The best order of 8 unequal parallel dipoles on a ring

8 classical particles move on a circle of radius 1: 3 of kind A (moment q = 1), 1 of kind B (moment q = 2), 1 of kind C (moment q = 3), 2 of kind D (moment q = 6) and 1 of kind E (moment q = 9). A pair at chord distance r adds qq′/r³. Find the order in the ground state, and enclose its energy E₀.

Bounds, including the cost of other orders, are rounded outwards (lower ones down, upper ones up), and the closest rival's energy down and its slack up. Percentages come from the printed bounds.

Clusters first. Each pair is best off diametrically opposite, which gives AA 3 × 0.125, AB 3 × 0.25, AC 3 × 0.375, AD 6 × 0.75, AE 3 × 1.125, BC 1 × 0.75, BD 2 × 1.5, BE 1 × 2.25, CD 2 × 2.25, CE 1 × 3.375, DD 1 × 4.5, DE 2 × 6.75. So E₀ ≥ 42. The sum of a triple's three such pair energies has the minimum (certified as below) AAA 0.5774 (×1), AAB 0.9428 (×3), AAC 1.2855 (×3), AAD 2.2548 (×6), AAE 3.1806 (×3), ABC 2.0269 (×3), ABD 3.5029 (×6), ABE 4.9086 (×3), ACD 4.6746 (×6), ACE 6.5369 (×3), ADD 7.9914 (×3), ADE 11.1631 (×6), BCD 6.6591 (×2), BCE 9.1558 (×1), BDD 10.8806 (×1), BDE 14.8558 (×2), CDD 13.5286 (×1), CDE 18.2423 (×2), DDE 27.5092 (×1). Each pair lies in 6 triples, and dividing the total by 6 gives E₀ ≥ 58.55. The 70 clusters of 4, divided by 15, give 77.69. The 56 clusters of 5, divided by 20, give 100.76.

In a fixed cyclic order a pair's angle θ stays between 0 and 2π, and with r = 2 sin(θ/2) its energy has a second derivative of at least (3/32)qq′. Under shifts δ with Σqδ = 0, the pairs' Taylor terms ½ × (3/32)qq′(δ − δ′)² add up to (87/64)Σqδ², as Σq = 29. So trial angles with net torques G (per radian) bound their whole order by E ≥ E_trial − Σ (16/87)G²/q. Take ACBDADAE at 0, 36.9, 79.2, 129.2, 173.3, 217.4, 262.2, 311.6 degrees. For each later particle, a row gives the distance, the pair energy and the torque on that particle, each calculated from the angles.
A₁ | 0.633, 11.8306, 53.191 | 1.275, 0.9653, 1.75 | 1.807, 1.0175, 0.725 | 1.997, 0.1256, 0.011 | 1.894, 0.8825, −0.448 | 1.507, 0.2921, −0.382 | 0.82, 16.3322, −54.511
C₂ | 0.722, 15.967, 61.908 | 1.442, 5.9992, 8.645 | 1.857, 0.4685, 0.281 | 2, 2.2501, −0.015 | 1.846, 0.4771, −0.299 | 1.355, 10.852, −17.671
B₃ | 0.845, 19.8722, 63.924 | 1.464, 0.6375, 0.89 | 1.868, 1.8398, 1.054 | 1.999, 0.2503, −0.01 | 1.795, 3.1148, −2.299
D₄ | 0.751, 14.175, 52.495 | 1.392, 13.3521, 20.667 | 1.834, 0.9725, 0.634 | 2, 6.7544, −0.212
A₅ | 0.751, 14.175, 52.495 | 1.401, 0.364, 0.557 | 1.869, 1.3785, 0.788
D₆ | 0.762, 13.5533, 49.324 | 1.465, 17.1714, 23.935
A₇ | 0.836, 15.4184, 50.283
particle | G | slack
A₁ | −0.336 | 0.0208
C₂ | 0.342 | 0.00717
B₃ | 0.099 | 0.000901
D₄ | −0.29 | 0.00258
A₅ | −0.163 | 0.00489
D₆ | 0.494 | 0.00748
A₇ | −0.459 | 0.0387
E₈ | 0.313 | 0.00200
The rows' pair energies sum to 31.4458 + 36.0139 + 25.7146 + 35.254 + 15.9175 + 30.7247 + 15.4184. The minimum for ACBDADAE is therefore in [190.404, 190.489].

trial for ACBDADAE | lower | upper | gap/E₀
equal spacing | −619 | 197 | 428%
equilibrium rounded to 5° | −126 | 193 | 167%
equilibrium rounded to 1° | 188.2 | 190.6 | 1.3%
equilibrium rounded to 0.1° | 190.404 | 190.489 | 0.045%
Measured from the final upper bound, the cluster bounds leave 78%, 69%, 59% and 47%.

The closest rival, ACBEADAD, taken at 0, 36.5, 79, 134.5, 183.9, 228.6, 272.7, 316.8, has the torques 0.021, 0.526, −0.38, −0.217, 0.083, 0.281, 0.268, −0.582, so it can't go below its energy less its slack, 190.957 − 0.059 = 190.898. Certifying all 210 orders (up to rotation and reflection) at their equilibria, in interval arithmetic, took 0.5 s. The table has the lowest 14 and the highest two.
rank | order | spacings, each to the nearest degree | E, at least
1 | ACBDADAE | 37, 42, 50, 44, 44, 45, 49, 48 | 190.4882
2 | ACBEADAD | 37, 42, 56, 49, 45, 44, 44, 43 | 190.956
3 | ACADBDAE | 37, 37, 43, 50, 50, 45, 49, 48 | 190.961
4 | ACBDAEAD | 36, 42, 50, 45, 49, 49, 45, 43 | 191.040
5 | ABDADCAE | 34, 50, 44, 44, 55, 37, 48, 48 | 191.077
6 | ACADADBE | 37, 37, 43, 44, 44, 51, 56, 48 | 191.205
7 | ABCDADAE | 33, 42, 55, 44, 44, 45, 49, 48 | 191.344
8 | ABDCADAE | 33, 50, 55, 37, 43, 45, 49, 48 | 191.49
9 | ABEACDAD | 33, 55, 48, 37, 55, 44, 44, 43 | 191.52
10 | ABDACDAE | 33, 50, 43, 37, 55, 45, 49, 48 | 191.53
11 | ABDCAEAD | 33, 50, 55, 37, 48, 49, 45, 43 | 191.65
12 | ABDAEACD | 33, 50, 45, 49, 48, 37, 55, 43 | 191.66
13 | ACADAEBD | 36, 36, 43, 45, 49, 56, 51, 43 | 191.76
14 | ABDADACE | 33, 50, 44, 44, 43, 37, 60, 48 | 191.83
209 | AAABCDED | 27, 27, 31, 41, 54, 70, 70, 41 | 206.36
210 | AAABDEDC | 27, 26, 31, 48, 70, 70, 53, 35 | 207.49
The first equilibrium's energy is at most 190.4883. So 190.4882 ≤ E₀ ≤ 190.4883, and the ground state is ACBDADAE. Any inequivalent order costs at least 0.46 more, about 0.24% of E₀.